A lower bound on the ²D° energy of Se²⁹⁺ from three moments of the distance between electrons

In Se²⁹⁺, N = 5 electrons move around a fixed nucleus of charge Z = 34. In atomic units their nonrelativistic Hamiltonian is H = Σ h_i + Σ 1/r_ij, with h = −½∇² − Z/r and the second sum over the 10 pairs. We bound E, the lowest energy with total spin S = 1/2, orbital angular momentum L = 2 and odd parity, in the continuum and not just in a basis set. H conserves those and the z components of S and L, so we fix them all. States and levels of H always mean those of this sector. Working is shown rounded, but the final bounds have been verified in interval arithmetic from the exact integrals. Bounds on E are rounded outwards, and the windows between them come from the printed numbers. Some other working uses unrounded values, so its last digits may not match, and a number printed as zero may only be small.

Shells and pairs
The levels of h are −Z²/2n², which is −578 for the K shell (1s) and −144.5 for the L shell (2s and 2p). Call everything orthogonal to them external, or X. There h ≥ −Z²/18 = −64.2. The lowest occupation of the shells is K²L³, with a one-electron energy of −(11/8)Z² = −1589.5. Its only ²D° term comes from the configuration 1s² 2p³.

The mean of any function of r₁₂ in a pair state is a combination of the direct and exchange radial integrals F^k and G^k of its k-th Legendre component. For Z = 1 these are:
integral | r₁₂ | 1/r₁₂ | 1/r₁₂²
F⁰(1s,1s) | 35/16 | 5/8 | 2/3
F⁰(1s,2s) | 1007/162 | 17/81 | 0.09007
G⁰(1s,2s) | −896/19683 | 16/729 | 512/10935
F⁰(1s,2p) | 2549/486 | 59/243 | 0.08833
G¹(1s,2p) | −896/2187 | 112/2187 | 256/3645
F⁰(2s,2s) | 2167/256 | 77/512 | 4/105
F⁰(2s,2p) | 2001/256 | 83/512 | 17/420
G¹(2s,2p) | −837/256 | 45/512 | 3/56
F⁰(2p,2p) | 1815/256 | 93/512 | 11/210
F²(2p,2p) | −165/256 | 45/512 | 2/21

They scale as 1/Z, Z and Z². Here are the pair states at Z = 34, with the mean number of pairs that the ²D° term has in each.
pair | number | integrals | ⟨r₁₂⟩ | ⟨1/r₁₂⟩ | ⟨1/r₁₂²⟩
1s² ¹S | 1 | F⁰ | 0.06434 | 21.25 | 770.7
1s2s ¹S | 0 | F⁰ + G⁰ | 0.1815 | 7.882 | 158.2
1s2s ³S | 0 | F⁰ − G⁰ | 0.1842 | 6.390 | 49.99
1s2p ¹P° | 3/2 | F⁰ + (1/3)G¹ | 0.1502 | 8.836 | 129.2
1s2p ³P° | 9/2 | F⁰ − (1/3)G¹ | 0.1583 | 7.675 | 75.05
2s² ¹S | 0 | F⁰ | 0.2490 | 5.113 | 44.04
2s2p ¹P° | 0 | F⁰ + (1/3)G¹ | 0.1978 | 6.508 | 67.43
2s2p ³P° | 0 | F⁰ − (1/3)G¹ | 0.2619 | 4.516 | 26.15
2p² ¹S | 0 | F⁰ + (2/5)F² | 0.2009 | 7.371 | 104.6
2p² ³P | 3/2 | F⁰ − (1/5)F² | 0.2123 | 5.578 | 38.53
2p² ¹D | 3/2 | F⁰ + (1/25)F² | 0.2078 | 6.295 | 64.96
The pairs 2s² ¹S and 2p² ¹S have the same symmetry. The element between them, −G¹(2s,2p)/√3, is 0.05552 for r₁₂ and −1.725 for 1/r₁₂.

The upper bound
Summed over the pairs, the repulsion is 21.25 + (3/2)·8.836 + (9/2)·7.675 + (3/2)·5.578 + (3/2)·6.295 = 86.8, so the hydrogenic state has the energy −1502.7. With Z − q in place of Z in its orbitals, it has −(11/8)(Z² − q²) + 2.554(Z − q). That is least at q = 0.929, and gives E ≤ −1503.8. Hydrogenic orbitals with the separate charges 33.6 for 1s and 31.6 for 2p give E ≤ −1504.8.

A first lower bound
Bazley's inequality says that 1/r₁₂ ≥ Π(Π r₁₂ Π)⁻¹Π for any projector Π on pair states. For each pair we may choose Π according to where the other electrons are, since that commutes with everything that acts on the pair. Take Π to project on the KK, KL or LL pair states, whichever makes the number of K electrons 2. The resulting Hamiltonian conserves the occupation of the shells. With two K electrons, each pair within the K and L shells keeps a repulsion of 1/⟨r₁₂⟩. The exception is 2s² ¹S with 2p² ¹S, whose 2 × 2 matrix has to be inverted. That gives them 4.280 and 5.303, with −1.183 between them. All other pairs keep nothing.

In K²L³ the repulsion kept is 15.54 + (3/2)·6.656 + (9/2)·6.318 + (3/2)·4.710 + (3/2)·4.813 = 68.2, which gives an energy of −1521.3. In K²L²X, the K and L electrons must have spin 0 or 1. Of such terms, 1s² 2s² with 1s² 2p² ¹S keeps the least repulsion, 15.54 + 5.510 + 3·5.430 + 4.280 = 41.6 in 1s² 2s², likewise 46.5 in 1s² 2p², and −1.2 between them. The lower eigenvalue of that matrix is 41.3. In the same way, each other occupation that occurs in the sector has a floor under its energy.
occupation | one-electron energy ≥ | lowest term | repulsion kept | floor
K²L²X | −1509.2 | 1s² 2s² with 1s² 2p² ¹S | 41.3 | −1467.9
K²LX² | −1428.9 | 1s² 2s ²S | 26.4 | −1402.5
KL⁴ | −1156.0 | – | 0 | −1156.0
KL³X | −1075.7 | – | 0 | −1075.7
KL²X² | −995.4 | – | 0 | −995.4
L⁵ | −722.5 | – | 0 | −722.5
L⁴X | −642.2 | – | 0 | −642.2
L³X² | −561.9 | – | 0 | −561.9
Of the remaining occupations that symmetry doesn't rule out, K²X³ has the lowest floor, −1333.1.
Every floor is higher, so E ≥ −1521.3.

Spending the spare energy
The other occupations have energy to spare, and we can trade it for more repulsion in the lowest one. Write V = 1/r₁₂, W = Π(Π r₁₂ Π)⁻¹Π and Q = 1 − Π. Bazley's inequality loses Δ = ΠVΠ − W. For any operator Y, expanding (1 − r₁₂Y)†V(1 − r₁₂Y) ≥ 0 gives V ≥ Y + Y† − Y†r₁₂Y. With Y = (1 − τ)W + τVΠ, that is V ≥ ΠVΠ − (1 − τ)²Δ + τ(QVΠ + ΠVQ). The last term takes the pair out of Π, and we remove it by completing a square with any κ > 0:
V ≥ ΠVΠ − (1 − τ)²Δ − τ²σ²/κ − κQ, where σ² = ΠV²Π − (ΠVΠ)².
The best τ is Δκ/(Δκ + σ²), which recovers τΔ. In return, a pair that is outside Π now attracts with strength κ. We use this only where the other electrons' shells are those of K²L³ less a pair in Π, with its own κ and τ for KK, KL and LL pairs, and keep Bazley's inequality elsewhere.

For example, 1s2p ³P° has Δ = 7.675 − 1/0.1583 = 1.36 and σ² = 75.05 − 7.675² = 16.1. For small κ a class of pairs recovers about κΔ²/σ². Summed over the pairs:
pairs | Δ | σ² | Δ²/σ²
KK | 5.71 | 319 | 0.10
KL | 9.37 | 149 | 0.59
LL | 3.53 | 49.1 | 0.25

Each other occupation pays for every pair whose removal leaves the same shells as removing a pair from K²L³. Its spare energy, the height of its floor above −1521.3, has to cover both that payment and the gain in the bound.
occupation | spare energy | payment
K²L²X | 53.4 | 2κ_KL + 2κ_LL
K²LX² | 118.8 | κ_LL
KL⁴ | 365.3 | 4κ_KK + 6κ_KL
KL³X | 445.5 | κ_KK + 3κ_KL
KL²X² | 525.8 | κ_KL
L⁵ | 798.8 | 10κ_KK
L⁴X | 879.0 | 4κ_KK
L³X² | 959.3 | κ_KK

The occupation with the least to spare for each payment is K²L²X. A unit of its spare energy buys at first 0.59/2 = 0.29 from KL pairs or 0.25/2 = 0.13 from LL pairs. It pays nothing for KK pairs, so only the other occupations limit κ_KK. We optimize the prices in several forms, to two digits, and note which occupation has the least left over.
form | κ_KK | κ_KL | κ_LL | least left over | gain
all equal | 11 | 11 | 11 | K²L²X | 6.3
only KK pairs | 79 | 0 | 0 | L⁵ | 3.3
only KK and KL pairs | 56 | 22 | 0 | KL⁴ | 8.3
only KK and LL pairs | 79 | 0 | 23 | K²L²X | 5.5
all free | 66 | 15 | 6.6 | K²L²X | 8.8

The proof
KK pairs: σ²/κ is 319/66 = 4.83, so take τ = 0.54 ≈ 5.71/(5.71 + 4.83). The loss is 0.46²·5.71 + 0.54²·4.83 = 2.62.
KL pairs: σ²/κ is 149/15 = 9.95, so take τ = 0.49 ≈ 9.37/(9.37 + 9.95). The loss is 0.51²·9.37 + 0.49²·9.95 = 4.83.
LL pairs: σ²/κ is 49.1/6.6 = 7.44, so take τ = 0.32 ≈ 3.53/(3.53 + 7.44). The loss is 0.68²·3.53 + 0.32²·7.44 = 2.39.
So K²L³ keeps a repulsion of 86.8 − 9.8 = 77.0, for an energy of −1512.5. After paying, the lowest other floors are −1467.9 − 2·15 − 2·6.6 = −1511.1 for K²L²X, −1156.0 − 4·66 − 6·15 = −1510.0 for KL⁴ and −1402.5 − 6.6 = −1409.1 for K²LX².

Result
−1512.5 ≤ E ≤ −1504.8. The window of 7.7 is 8.9% of the hydrogenic state's repulsion, where Bazley's inequality alone left 16.5.